32 particles with the Coulomb repulsion 1/r in a periodic 2D cell

32 identical classical particles lie in a periodic cell of area 32, which is a 1 : 3 rectangle. They and their images interact by v(r) = 1/r, in a uniform neutralizing background. Enclose e₀, the least value of the energy per particle e.

Bounds, including those on the frustration, are rounded outwards (lower ones down, upper ones up) after allowing for numerical error, which can move even a round value. Gaps come from the printed bounds.

The edges are 3.266, 9.798, and the wave exp(2πik·x) with indices (n₁ n₂) has k² = q/96, where q = 9n₁² + n₂². Take Ewald's split v = s + w with s = erfc(√π r)/r, and let a hat denote the Fourier transform. Then e = b + ½ Σ s(r) + ½ Σ m ŵ(k). The first sum is over a particle's partners and images, averaged over particles, and the second over k ≠ 0, with m = |Σ exp(2πik·x)|²/1024. The constant is b = [−ŝ(0) − w(0)]/2 = −2. Both sums are nonnegative, so e₀ ≥ −2.0001.

A Bravais lattice fits if its reciprocal basis has integer indices with determinant ±32. The best found are:
basis | q | first three r (partners) | ½ Σ s | ½ Σ m ŵ | e, at most
(2 8) (2 −8) | 100, 100 | 1.021 (4), 1.225 (2), 1.633 (2) | 0.02239 | 0.02239 | −1.95522
(3 4) (2 −8) | 97, 100 | 1.005 (2), 1.021 (2), 1.262 (2) | 0.02327 | 0.02327 | −1.95346
(1 9) (3 −5) | 90, 106 | 0.968 (2), 1.051 (2), 1.291 (2) | 0.02476 | 0.02476 | −1.95048
(2 7) (2 −9) | 85, 117 | 0.941 (2), 1.104 (2), 1.242 (2) | 0.02614 | 0.02614 | −1.9477
The best of 304 numerical descents is lower by 0.00029. A particle's nearest partners average 0.13 at 0.94, 0.25 at 0.96, 0.5 at 0.98–0.99, 3.75 at 1.01–1.12, 0.63 at 1.13–1.15 and 0.38 at 1.16–1.17, and its verified energy gives e₀ ≤ −1.95551.

Following Delsarte and Yudin, move a function g(x) = Σ g_k cos(2πk·x)/32 from the first sum to the second. Both stay nonnegative if g lies below s summed over images and g_k ≥ −ŵ(k), and the bound rises by [g₀ − g(0)]/2. Linear programs find g, and Taylor bounds on boxes prove the inequality. Gaps are relative to the 0.0445 between b and the upper bound. Unused waves have g_k = 0, so their ½ Σ m ŵ is dropped, which is listed for the best trial on the same scale. The relaxed (dual) optimum can give an unused wave an impossible m ≤ −0.002, and the first with k² < 5.5 is named.
q up to | waves | lower bound | gap | dropped | violated | seconds
25 | 28 | −1.9961 | 91% | 50% | m(1 5) = −0.48 | 0.1
64 | 68 | −1.9832 | 62% | 48% | m(2 6) = −0.41 | 0.2
106 | 114 | −1.9749 | 44% | 12% | m(1 11) = −0.054 | 0.4
208 | 220 | −1.96013 | 10% | under 0.1% | m(0 15) = −0.084 | 0.7
313 | 324 | −1.95994 | 10% | under 0.1% | m(0 18) = −0.090 | 0.7
481 | 512 | −1.95990 | 9.9% | under 0.1% | m(4 19) = −0.0076 | 1.1
So −1.95990 ≤ e₀ ≤ −1.95551.

Some waves of the best certificate, with m averaged over those related by symmetry (uncertified; 0 means zero within the solvers' tolerance):
indices | number | q | k | ŵ | ŵ + g_k | m, relaxed | m, trial
(0 1) | 2 | 1 | 0.102 | 7.82 | 7.86 | 0 | 2×10⁻⁷
(0 2) | 2 | 4 | 0.204 | 2.98 | 3.01 | 0 | 1×10⁻⁶
(0 3) | 2 | 9 | 0.306 | 1.45 | 1.46 | 0 | 2×10⁻⁶
(2 3) | 4 | 45 | 0.685 | 0.126 | 0.104 | 0 | 0.0015
(0 9) | 2 | 81 | 0.919 | 0.0232 | 0.00661 | 0 | 0.0070
(3 0) | 2 | 81 | 0.919 | 0.0232 | 0.00630 | 0 | 9×10⁻⁵
(3 1) | 4 | 82 | 0.924 | 0.0222 | 0.00572 | 0 | 0.0003
(2 7) | 4 | 85 | 0.941 | 0.0195 | 0.00452 | 0 | 0.035
(3 2) | 4 | 85 | 0.941 | 0.0195 | 0.0042 | 0 | 0.0012
(1 9) | 4 | 90 | 0.968 | 0.0157 | 0.0025 | 0 | 0.027
(3 3) | 4 | 90 | 0.968 | 0.0157 | 0.0024 | 0 | 0.0054
(3 4) | 4 | 97 | 1.005 | 0.0117 | 0.00081 | 0 | 0.025
(0 10) | 2 | 100 | 1.021 | 0.0103 | 0 | 0.27 | 0.14
(2 8) | 4 | 100 | 1.021 | 0.0103 | 0.00035 | 0 | 0.028
(3 5) | 4 | 106 | 1.051 | 0.00803 | 0 | 0.64 | 0.60
(1 10) | 4 | 109 | 1.066 | 0.00710 | 0 | 0.0091 | 0.0095
(2 9) | 4 | 117 | 1.104 | 0.00512 | 0 | 0.012 | 0.0082
(3 6) | 4 | 117 | 1.104 | 0.00512 | 0 | 0.36 | 0.21
(0 11) | 2 | 121 | 1.123 | 0.00436 | 0 | 0.71 | 0.61
(1 11) | 4 | 130 | 1.164 | 0.00304 | 0.0011 | 0 | 0.017
(3 7) | 4 | 130 | 1.164 | 0.00304 | 0.00057 | 0 | 0.027
Over all waves, and from unrounded values, the trial's ½ Σ (ŵ + g_k) m is 68% of the gap, with 7% from (2 3), and its pairs' s − g is the rest.

The infinite triangular crystal has e = −1.960516. This cell provably frustrates it, by between 0.00061 and 0.0051 per particle.